Heat-bath dynamics of an Ising chain with second-neighbour coupling

Each site of an infinite chain has a spin + or −. A configuration's weight has a factor 1/2 for each pair of equal neighbours, 1/3 for each equal pair at distance 2 and 2 for each + spin. At rate 1 each site is redrawn given all the others. Bound the generator's gap Δ in equilibrium.

All bounds are rounded outwards (lower ones down, upper ones up), and net rates are rounded down. The percentage width comes from the printed bounds, as does the percentage after “at least”, which is rounded down.

Minus the generator is H = Σhᵢ, with projectors hᵢ = 1 − (conditional average over site i). In each context, with a dot for that site, the odds of +:− are
1:18 in ++·++
1:2 in ++·+− −+·++
2:9 in ++·−+ +−·++
2:1 in ++·−− +−·+− −+·−+ −−·++
8:9 in +−·−+
8:1 in +−·−− −−·−+
9:2 in −+·+−
18:1 in −+·−− −−·+−
72:1 in −−·−−

Path coupling gives Δ ≥ κ if a one-site difference between two copies always heals faster, by κ, than it spreads. It spreads to a neighbour at the difference of that neighbour's two flip rates. The worst contexts, one for each net rate:
context | healing rate | spreading rates at offsets −2,−1,1,2 | net
+++−·−−++ | 1 | 16/33, 1/3, 2/9, 16/33 | −52/99
−+−+·+−+− | 1 | 16/33, 54/187, 54/187, 16/33 | −307/561
+−+−·+++− | 1 | 64/153, 1/3, 1/3, 16/33 | −0.570
++−−·+++− | 1 | 16/33, 54/187, 1/3, 16/33 | −332/561
+++−·−+++ | 1 | 16/33, 1/3, 1/3, 16/33 | −7/11
So it fails.

H² is H plus anticommutators, and only nearby ones can be negative. They obey {hᵢ,hⱼ} ≥ −c(hᵢ + hⱼ), with c the largest canonical correlation below 1 between the two sites, given the rest. The leading cases at each distance, one for each nonzero value:
context | joint weights | c²
++··+− | [[1,2], [18,9]] | 27²/(3·27·19·11) = 9/209
++··−+ | [[4,18], [8,9]] | 108²/(22·17·12·27) = 18/187
++··−− | [[4,2], [8,1]] | 12²/(6·9·12·3) = 2/27
+−··+− | [[36,8], [162,9]] | 972²/(44·171·198·17) = 0.0373
+−··−+ | [[16,8], [8,1]] | 48²/(24·9·24·9) = 4/81
−+··+− | [[1,2], [2,1]] | 3²/(3·3·3·3) = 1/9
−+··−− | [[36,18], [8,1]] | 108²/(54·9·44·19) = 6/209
++·+·++ | [[1,18], [18,36]] | 288²/(19·54·19·54) = 256/3249
++·+·+− | [[1,2], [18,4]] | 32²/(3·22·19·6) = 256/1881
++·−·++ | [[4,18], [18,9]] | 288²/(22·27·22·27) = 256/1089
++·−·−+ | [[16,18], [72,9]] | 1152²/(34·81·88·27) = 1024/5049
++·−·−− | [[16,2], [72,1]] | 128²/(18·73·88·3) = 1024/21681
+−·−·+− | [[16,8], [18,1]] | 128²/(24·19·34·9) = 1024/8721
+−·−·−+ | [[64,72], [72,9]] | 4608²/(136·81·136·81) = 4096/23409
So c ≤ 1/3 and 16/33 at distances 1 and 2: H² ≥ (1 − 2Σc)H has coefficient −7/11 and fails.

The transfer matrix on ++, +−, −+, −− is [[2,6,0,0], [0,0,4,3], [6,2,0,0], [0,0,12,1]]/6. From 162x⁴ − 81x³ − 27x² − 144x − 128 = 0 its top eigenvalue is 1.383, with left vector (1, 0.9759, 1.050, 0.4010) and right (1, 1.050, 0.9759, 1.604). Unrounded, these give P(+++) = 0.065, P(++−) = 0.206, P(+−+) = 0.124, P(+−−) = 0.153, P(−++) = 0.206, P(−+−) = 0.072, P(−−+) = 0.153, P(−−−) = 0.021.

Upper bounds. A test function Σₓe^(ikx)uₓ gives Δ ≤ f/S, its Dirichlet form over its variance, per site. Below, [w] is 1 where the string w occurs and 0 elsewhere. For u = spin at k = π/2, f sums probability × rate × |change|² over one direction of each move that contributes: ++(−→+)++ 0.0682 × 1/19 × 4; ++(−→+)+− 0.0239 × 1/3 × 4; ++(−→+)−+ 0.0998 × 2/11 × 4; ++(−→+)−− 0.0137 × 2/3 × 4; −+(−→+)++ 0.0239 × 1/3 × 4; −+(−→+)+− 0.00835 × 9/11 × 4; −+(−→+)−+ 0.0349 × 2/3 × 4; −+(−→+)−− 0.00479 × 18/19 × 4; +−(−→+)++ 0.0998 × 2/11 × 4; +−(−→+)+− 0.0349 × 2/3 × 4; +−(−→+)−+ 0.0162 × 8/17 × 4; +−(−→+)−− 0.00222 × 8/9 × 4; −−(−→+)++ 0.0137 × 2/3 × 4; −−(−→+)+− 0.00479 × 18/19 × 4; −−(−→+)−+ 0.00222 × 8/9 × 4; −−(−→+)−− 0.000305 × 72/73 × 4. S is the Fourier sum of the covariances at all distances, and both come from unrounded values. The best few distinct bounds from each length of string, with k the best multiple of π/2 or π/3 for each u:
u | mean | covariance at distance 0, 1, … | k | S | f | Δ ≤
spin | 0.0966 | 0.991, −0.119, −0.444 | π/2 | 2.43 | 0.594 | 0.245
[++] | 0.271 | 0.197, −0.00808, −0.0576 | π/2 | 0.4225 | 0.1629 | 0.386
[+−] | 0.277 | 0.200, −0.0770, −0.0448 | π/2 | 0.3472 | 0.1484 | 0.428
[++−] | 0.206 | 0.163, −0.0423, −0.0423 | π/2 | 0.3235 | 0.1524 | 0.472
[+−−] | 0.153 | 0.130, −0.0235, −0.0235 | π/2 | 0.2398 | 0.1260 | 0.526
[−++−] | 0.156 | 0.132, −0.0243, −0.0243, 0.0149 | π/2 | 0.2244 | 0.1146 | 0.511
Optimizing u on 3, 4, 5, 7, 9 sites (4, 8, 16, 64, 256 parameters, 0.4 s) gives Δ ≤ 0.2156, 0.2150, 0.2137, 0.2135, 0.2135 at k = 13π/24.

Lower bounds. Let εₘ be the least nonzero level of m consecutive terms with the worst fixed boundary. Terms more than 2 apart commute, so their products are ≥ 0, and ‖h‖ ≤ 1. Squaring the block and adding its translates, as Knabe did, then gives Δ ≥ (mεₘ − 2²)/(m − 2), which no length below makes positive. A semidefinite program also finds a γ for which H² − γH splits into positive m-term pieces and positive distant products, so Δ ≥ γ.
m | largest matrix | εₘ ≥ | that boundary | unknowns in the program | γ | seconds
3 | 8 | 0.5184 | +−…−+ | 96 | 0.152 | 0.08
4 | 16 | 0.4513 | ++…++ | 448 | 0.188 | 0.1
5 | 32 | 0.3923 | +−…−+ | 1920 | 0.198 | 2
6 | 64 | 0.3437 | ++…−+ | 7936 | 0.2066 | 63
7 | 128 | 0.3405 | +−…−+ | – | not run | 0.1
8 | 256 | 0.2923 | +−…−+ | – | not run | 0.6

So 0.2066 ≤ Δ ≤ 0.2135, a width of 3.2% of the upper bound. The level ε₈ exceeds Δ by at least 36%.